A strict-correlation bound on the ground state of three electrons hopping on 7 sites of a square lattice

A finite lattice model has three spin-polarized electrons, at most one per site. The sites are A (0,0), B (1,0), C (2,0), D (0,1), E (1,1), F (2,1), G (1,2):

  A B C
  D E F
    G

The softened Coulomb pair energy 200/√(r² + 2) is rounded to w = 115, 100, 82, 76 at squared distances r² = 1, 2, 4, 5. An attraction −w to each of F and G (−160 on the site itself) gives the rounded site energies v = A −152, B −182, C −191, D −182, E −230, F −260, G −260. With n_i counting the particles on site i, the Hamiltonian is Ĥ = T + Σ v_i n_i + W, where W is the total repulsion and T hops with amplitude −t = −30 along the bonds AB, AD, BC, BE, CF, DE, EF, EG. E₀ is its lowest eigenvalue.

Bounds are rounded outwards (lower ones down, upper ones up). Gaps come from the printed numbers.

The pair energies are
    B   C   D   E   F   G
A 115  82 115 100  76  76
B     115 100 115 100  82
C          76 100 115  76
D             115  82 100
E                 115 115
F                     100

Upper bounds. Without hopping, a best configuration (list of occupied sites) is AFG, with repulsion 76 + 76 + 100 = 252 and site energy −672, so E₀ ≤ −420. A trial vector from diagonalizing 35 states gives E₀ ≤ −508.74, with ⟨n⟩ = A 0.33, B 0.26, C 0.17, D 0.27, E 0.25, F 0.80, G 0.92. Gaps are relative to the 88.74 that hopping gains.

Lower bounds. For any potential u, Ĥ = (T + Σ (v_i + u_i) n_i) + (W − Σ u_i n_i). The first part describes free fermions, and is at least the sum of its lowest filled levels, which are rounded down here. The second is classical, and is at least its minimum over the 35 configurations.
1. Take u = 0. The filled levels sum to −301.44 − 265.68 − 231.88 = −799.00. The classical minimum is 234, at ACG. So E₀ ≥ −565.00 (gap 63%).
2. Take u = −v, which leaves bare hopping. The filled levels sum to −75.74 − 30.00 − 23.77 = −129.51. The classical minimum is 252 − 672 = −420, at AFG (tied with BFG, CFG, DFG and EFG). So E₀ ≥ −549.51 (gap 46%).
3. Take the mean field of the trial occupations, Σ_{j≠i} w_ij ⟨n_j⟩, rounded and shifted: u = (36, 74, 69, 68, 114, 19, 0). The filled levels sum to −269.35 − 252.43 − 170.65 = −692.43. The classical minimum is 291 − 251 = 40, at CDE. So E₀ ≥ −652.43 (gap 162%).
4. Maximize over u, which is Kohn–Sham theory with the strictly correlated functional, and round: u = (0, 30, 14, 30, 69, 44, 39). The filled levels sum to −255.33 − 226.74 − 201.18 = −683.25. The classical minimum is 252 − 83 = 169, at AFG (tied with BFG, CDG, CEG, DEF and DFG). So E₀ ≥ −514.25 (gap 6.2%).

Before u is rounded, mixtures of the free ground states and of the classical minima share one density, A 0.32, B 0.30, C 0.22, D 0.23, E 0.27, F 0.78, G 0.88 (uncertified). The determinant of the filled levels is itself a trial state, with energy at most −507.4. The gap of 5.51 has two sources: the trial vector lies 0.93 above step 4's sum of levels and 4.58 above its classical minimum. Eight of the vector's likeliest configurations are
configuration | repulsion W | Σu | W − Σu above its minimum | probability
AFG | 76 + 76 + 100 = 252 | 83 | 0 | 0.222
BFG | 100 + 82 + 100 = 282 | 113 | 0 | 0.198
DFG | 82 + 100 + 100 = 282 | 113 | 0 | 0.183
EFG | 115 + 115 + 100 = 330 | 152 | 9 | 0.115
ACG | 82 + 76 + 76 = 234 | 53 | 12 | 0.046
CDG | 76 + 76 + 100 = 252 | 83 | 0 | 0.045
BCG | 115 + 82 + 76 = 273 | 83 | 21 | 0.029
AEF | 100 + 76 + 115 = 291 | 113 | 9 | 0.027

Changing the hopping, with u optimized anew and each gap relative to that hopping's gain:
t | E₀ ≥, with u = 0 | E₀ ≥, best u | E₀ ≤ | gap
2 | −516.3 | −424.513 | −424.419 | 2.1%
8 | −519.6 | −440.56 | −439.32 | 6.4%
20 | −538.5 | −479.23 | −474.99 | 7.7%
30 | −565.0 | −514.25 | −508.74 | 6.2%
80 | −750.9 | −708.71 | −701.01 | 2.7%
200 | −1255.6 | −1214.52 | −1204.23 | 1.3%